Ground-space overlaps and the gap of a 5-state chain with a matrix-product ground state

On an infinite chain with the states |0⟩, |1⟩, |2⟩, |3⟩, |4⟩, Ω has amplitudes ⋯A(s₁)A(s₂)⋯, where
A(0) = [[1,0,0], [−1,−1,0], [0,0,1]]
A(1) = [[0,1,0], [−1,0,0], [0,0,1]]
A(2) = [[0,1,0], [−1,−2,0], [0,0,0]]
A(3) = [[0,0,0], [0,0,2], [2,0,0]]
A(4) = [[0,0,1], [0,0,−1], [1,1,0]]
In H = Σhᵢ, each h projects 2 adjacent sites on the kernel of their density matrix in Ω. Bound the bulk gap Δ.

All bounds are rounded outwards (lower ones down, upper ones up). Percentages come from the printed bounds.

The entries of A(s₁)A(s₂) give the 2-site states that occur in Ω:
(1,1): |00⟩ − |10⟩ − |11⟩ − |12⟩ − |20⟩ − |21⟩ − |22⟩ + 2|43⟩ + |44⟩
(1,2): |01⟩ + |02⟩ − |10⟩ − 2|12⟩ − |20⟩ − 2|22⟩ + |44⟩
(1,3): |04⟩ + 2|13⟩ − |14⟩ + 2|23⟩ − |24⟩ + |40⟩ + |41⟩
(2,1): |01⟩ + |02⟩ − |10⟩ + |20⟩ + 2|21⟩ + 2|22⟩ + 4|33⟩ + 2|34⟩ − 2|43⟩ − |44⟩
(2,2): |00⟩ − |01⟩ + |02⟩ − |11⟩ − |12⟩ + 2|20⟩ − |21⟩ + 3|22⟩ + 2|34⟩ − |44⟩
(2,3): −2|03⟩ − |14⟩ − 4|23⟩ + |24⟩ + 2|30⟩ + 2|31⟩ − |40⟩ − |41⟩
(3,1): 2|03⟩ + |04⟩ + 2|13⟩ + |14⟩ + 2|30⟩ − |41⟩ − |42⟩
(3,2): |04⟩ + |14⟩ + 2|31⟩ + 2|32⟩ − |40⟩ + |41⟩ − |42⟩
(3,3): |00⟩ + |01⟩ + |10⟩ + |11⟩ + 2|34⟩ + 2|43⟩
They span 9 of 25 dimensions. Products of length 2 span all 3×3 matrices and 3 sites have exactly 9 zero-energy states. So on any longer stretch those differ only by their end indices, and Ω is the infinite chain's only one.

Lower bounds. Let εₘ be the least nonzero level of m consecutive terms with open ends. Terms more than 1 apart commute, so their products are ≥ 0, and ‖h‖ ≤ 1. Squaring the block and adding its translates, as Knabe did, then gives Δ ≥ (mεₘ − 1)/(m − 1), which no length below makes positive. A semidefinite program also looks for a γ for which H² − γH splits into positive m-term pieces and positive distant products, so Δ ≥ γ.
m | largest matrix | εₘ ≥ | unknowns in the program | γ | seconds
2 | 63 | 0.0785 | 72 | fails (≈ −0.41) | 0.1
3 | 313 | 0.1127 | – | not run | 0.1

The transfer map E(X) = ΣA(s)XA(s)ᵀ is [[1,0,0,2,1], [−1,−1,−2,−2,−1], [−1,−2,−1,−2,−1], [3,3,3,5,5], [5,1,1,1,2]] on X₁₁,X₁₂,X₂₁,X₂₂,X₃₃ and [[1,1,1,1], [−2,−1,3,−1], [1,1,1,1], [3,−1,−2,−1]] on X₁₃,X₂₃,X₃₁,X₃₂. From x²(x − 1)(x − 7)(x² − 6)(x³ + 2x² + 5x + 9) = 0 its top eigenvalue is λ = 7, with left eigenvector L = [[28,9,0], [9,22,0], [0,0,24]] and right R = [[10,−7,0], [−7,24,0], [0,0,12]]. The next in modulus is 2.449, so the correlation length is 0.952.

Inner products of n-site ground states are entries of Eⁿ, here block by block:
E²: [[12,7,7,13,13], [−9,−2,−3,−7,−10], [−9,−3,−2,−7,−10], [37,11,11,24,32], [16,2,2,13,12]]; [[3,0,3,0], [0,3,0,3], [3,0,3,0], [0,3,0,3]]
E³: [[102,31,31,74,89], [−75,−23,−24,−53,−59], [−75,−24,−23,−53,−59], [247,71,71,182,199], [111,45,45,101,101]]; [[6,6,6,6], [3,−6,3,−6], [6,6,6,6], [3,−6,3,−6]]
They fix δ = ‖G_XY G_YZ − G_XYZ‖, where G projects on the zero-energy states of adjacent stretches X, Y, Z. Following Fannes, Nachtergaele and Werner, cover the chain by blocks XY of m terms, s = |X| = |Z| sites apart. Each is at least εₘ(1 − G), and those projectors add up to an operator with gap at least 1 − 2δ. Averaging over the s placements gives Δ ≥ (s/m)εₘ(1 − 2δ):
2+1+2 sites: δ ≤ 0.678, no bound
2+2+2 sites: δ ≤ 0.199, Δ ≥ (2/3)·0.1127·0.602 ≥ 0.0452
Nachtergaele's martingale method instead sorts an excitation by the leftmost site Z at which it leaves the ground space. If YZ has n sites and m terms, X is infinite and δ√n < 1, then Δ ≥ εₘ(1 − δ√n)²/m:
∞+2+1 sites: δ ≤ 0.208, δ√3 ≤ 0.361, Δ ≥ 0.0785·0.639²/2 ≥ 0.0160
∞+3+1 sites: δ ≤ 0.0679, δ√4 ≤ 0.136, Δ ≥ 0.1127·0.864²/3 ≥ 0.0280

One site has density matrix [[954,−85,501,0,0], [−85,1306,278,0,0], [501,278,1650,0,0], [0,0,0,2016,−168], [0,0,0,−168,864]]/6790. A single mode Σₓe^(ikx)(Oₓ − ⟨O⟩)Ω is orthogonal to Ω, so Δ is at most its energy f/S, where f and S are the Fourier sums over all x of ⟨O₀†HOₓ⟩ and of the connected Cₓ = ⟨O₀†Oₓ⟩. Cₓ and S come from unrounded values. The 9 best distinct bounds from the |s⟩⟨t|, with k the best multiple of π/2 or π/3 for each O:
O | ⟨O⟩ | C₀, C₁, C₂ | f | k | S | Δ ≤
|1⟩⟨0| | −17/1358 | 0.140, −0.00800, 0.00215 | 0.158 − 0.00412 cos k | π | 0.161 | 1.01
|1⟩⟨1| | 0.192 | 0.155, −0.0166, 0.00184 | 0.1741 − 0.0002013 cos k | π | 0.1933 | 0.902
|2⟩⟨2| | 165/679 | 0.184, 0.0230, −0.00720 | 0.1963 + 0.03933 cos k | π/3 | 0.2227 | 0.970
|2⟩⟨4| | 0 | 432/3395, 0, 0.0111 | 0.1528 + 0.002815 cos k | π | 0.1552 | 0.967
|3⟩⟨0| | 0 | 477/3395, −48/23765, −0.00304 | 0.121295 − 0.00994582 cos k | π/3 | 0.142031 | 0.819
|3⟩⟨1| | 0 | 653/3395, −24/4753, −62/23765 | 0.1619 − 0.005020 cos k | π/2 | 0.1974 | 0.821
|3⟩⟨2| | 0 | 165/679, 0, 0.0113 | 0.260 + 0.00656 cos k | π | 181/679 | 0.951
|3⟩⟨3| | 144/485 | 0.209, −0.0141, −0.0151 | 0.2218 − 0.02420 cos k | π/2 | 0.2426 | 0.915
|3⟩⟨4| | −12/485 | 0.127, 0.0203, −0.00501 | 0.1155 + 0.01467 cos k | 0 | 0.1604 | 0.812
Optimizing a plane wave of one tensor that replaces the A's on 1, 2, 3 sites (36, 180, 900 parameters, 8 s) gives Δ ≤ 0.220, 0.179, 0.175 at k = 0.

So 0.0452 ≤ Δ ≤ 0.175, a width of 74% of the upper bound. Overlapping blocks reach 26% of the upper bound, and the martingale method 16%.